¹³⁸Ba in the g7/2–d5/2–d3/2–h11/2–s1/2 shell model with a contact force

¹³⁸Ba is modelled as six protons outside an inert ¹³²Sn core, in the finite basis of the orbits 0g7/2, 1d5/2, 1d3/2, 0h11/2 and 2s1/2 at ε = 0, 1, 2.4, 2.8 and 3 MeV. They interact only through the contact force −C b³ δ(r₁ − r₂), for oscillator orbitals of length b, with C = 60 MeV. Bound the ground-state energy E, the lowest of 61,760 levels.

Bounds are rounded outwards (lower ones down, upper ones up). Gaps come from the printed numbers, and each set of other percentages is rounded to sum to 100%, counting any unlisted rest.

Some diagonal elements of the interaction V, in MeV:
g7/2–g7/2, J = 0, 2, 4, 6: −2.30, −0.55, −0.27, −0.13
g7/2–d5/2, J = 1…6: 0, −0.07, 0, −0.16, 0, −0.44
g7/2–d3/2, J = 2…5: −0.65, 0, −0.20, 0
d5/2–d5/2, J = 0, 2, 4: −2.10, −0.48, −0.20
d5/2–d3/2, J = 1…4: 0, −0.24, 0, −0.80
d3/2–d3/2, J = 0, 2: −1.40, −0.28
Between J = 0 pairs in g7/2, d5/2, d3/2, h11/2, s1/2, V ≈ [−2.30, −1.09, −0.89, −2.43, −0.55; −1.09, −2.10, −1.71, −1.26, −0.78; −0.89, −1.71, −1.40, −1.03, −0.64; −2.43, −1.26, −1.03, −2.84, −0.64; −0.55, −0.78, −0.64, −0.64, −1.92].

Average over all determinants of (g7/2)⁶. Pair counts times means of the unrounded V are 15·(−0.328) for g7/2–g7/2. With Σε = 0, this centroid gives E ≤ −4.92.

H is the sum over 15 pairs of V + (ε₁ + ε₂)/5, whose lowest eigenvalues are at least −6.236 (J = 0⁺), −1.762 (J = 2⁺), −1.545 (J = 0⁺) and −0.823 (J = 4⁺). So E ≥ 15·(−6.236) ≥ −93.54. By Yang's bound one pair state holds at most 6·28/(2·32) = 21/8 pairs, so filling the multiplets gives E ≥ (21/8)·(−6.236) + (99/8)·(−1.762) ≥ −38.18.

Minimizing ⟨H⟩ over two-body density matrices that obey necessary conditions gives a lower bound. Coupled to good angular momentum, the matrix has 160 entries. D, Q and G require ⟨O†O⟩ ≥ 0 for O = aa, a†a† and a†a, and T1 and T2 require ⟨O†O + OO†⟩ ≥ 0 for a†a†a† and a†a†a, in blocks labelled by the rank and parity of O. Where a row's optimum clearly violates a block not yet imposed, one is named.
conditions | blocks, largest size | E ≥ | gap | violated eigenvalue | time
D | 17, 9 | −93.530 | 1002% | G(1⁺): −0.98 | 40 ms
DQ | 34, 9 | −93.530 | 1002% | G(1⁺): −0.98 | 80 ms
DG | 37, 14 | −13.113 | 1.9% | T2(3/2⁺): −0.025 | 0.2 s
DQG | 54, 14 | −13.113 | 1.9% | T2(3/2⁺): −0.025 | 0.2 s
+T1 | 81, 37 | −13.113 | 1.9% | T2(3/2⁺): −0.025 | 1 s
+T2 | 112, 118 | −12.981 | 0.21% | – | 17 s
From above, Hartree–Fock (0.2 s) gives −5.557, seniority 0 (29 states, 40 ms) gives −12.957 and diagonalization in the better parity sector (31,124 states, 1 s) gives −12.964. So −12.981 ≤ E ≤ −12.964 MeV, with the lower bound from the +T2 row, whose own certificate isn't printed. Gaps to that upper bound are shares of 8.044 MeV, the trial state's gain below the centroid.

In the trial state, the DQG certificate's squares make up its gap of 0.149 MeV (D 74%, G 26%). Of its 20 G blocks, these matter most. Listed, from unrounded values, are the lowest eigenvalue at the DQ optimum, the MeV lost if the block is dropped, its squares' value in the trial state, and the main transitions in its leading square.
block | eigenvalue | loss | value | transitions
(1⁺) | −0.98 | 4.2 | 0.002 | 45% h11/2→h11/2, 31% d5/2→d5/2, 7% s1/2→s1/2
(3⁺) | −0.98 | 1.2 | 0.01 | 46% h11/2→h11/2, 23% d5/2→d5/2, 8% s1/2→g7/2
(5⁺) | −0.98 | 0.84 | 0.004 | 60% h11/2→h11/2, 16% g7/2→g7/2, 16% d5/2→g7/2
(2⁻) | −0.76 | 0.053 | 0.005 | 84% h11/2→g7/2, 16% g7/2→h11/2
(2⁺) | −0.90 | 0.011 | 0.004 | 30% d3/2→g7/2, 18% s1/2→d5/2, 17% d3/2→d5/2
(4⁻) | −0.76 | 0.0084 | 0.003 | 34% h11/2→g7/2, 21% h11/2→d3/2, 17% d3/2→h11/2
(6⁻) | −0.76 | 0.0068 | 0.005 | 56% h11/2→g7/2, 22% h11/2→d5/2, 7% g7/2→h11/2

The orbits' occupations (uncertified), and the number of pairs in the fullest J = 0 state, with I the total spin:
optimum | g7/2 | d5/2 | d3/2 | h11/2 | s1/2 | pairs | ⟨I²⟩
DQ | 1.96 | 1.25 | 0.71 | 1.78 | 0.30 | 15.00 | −433.3
DQG | 3.39 | 1.17 | 0.39 | 0.93 | 0.12 | 2.40 | 0.0
+T1 | 3.39 | 1.17 | 0.39 | 0.93 | 0.12 | 2.40 | 0.0
+T2 | 3.30 | 1.23 | 0.40 | 0.96 | 0.12 | 2.42 | 0.03
Hartree–Fock | 5.99 | 0.003 | 0.01 | 0 | <0.001 | 0.75 | 7.1
seniority 0 | 3.26 | 1.24 | 0.41 | 0.96 | 0.13 | 2.43 | 0
diagonalization | 3.28 | 1.23 | 0.41 | 0.96 | 0.13 | 2.42 | 0

The lowest level of each of these spins, with the same H, has these two lower bounds and upper bound:
I | DQG | +T2 | E ≤
0 | −13.12 | −12.98 | −12.96
2 | −13.04 | −12.85 | −8.81
4 | −12.84 | −12.51 | −8.25
6 | −12.50 | −11.95 | −8.08
8 | −11.98 | −11.09 | −6.14
10 | −11.31 | −9.97 | −4.20
Above the I = 0 level, I = 2 lies at 0.11 to 4.17, I = 4 lies at 0.45 to 4.73 and I = 6 lies at 1.01 to 4.90 MeV, and I = 8 and 10 lie above it too.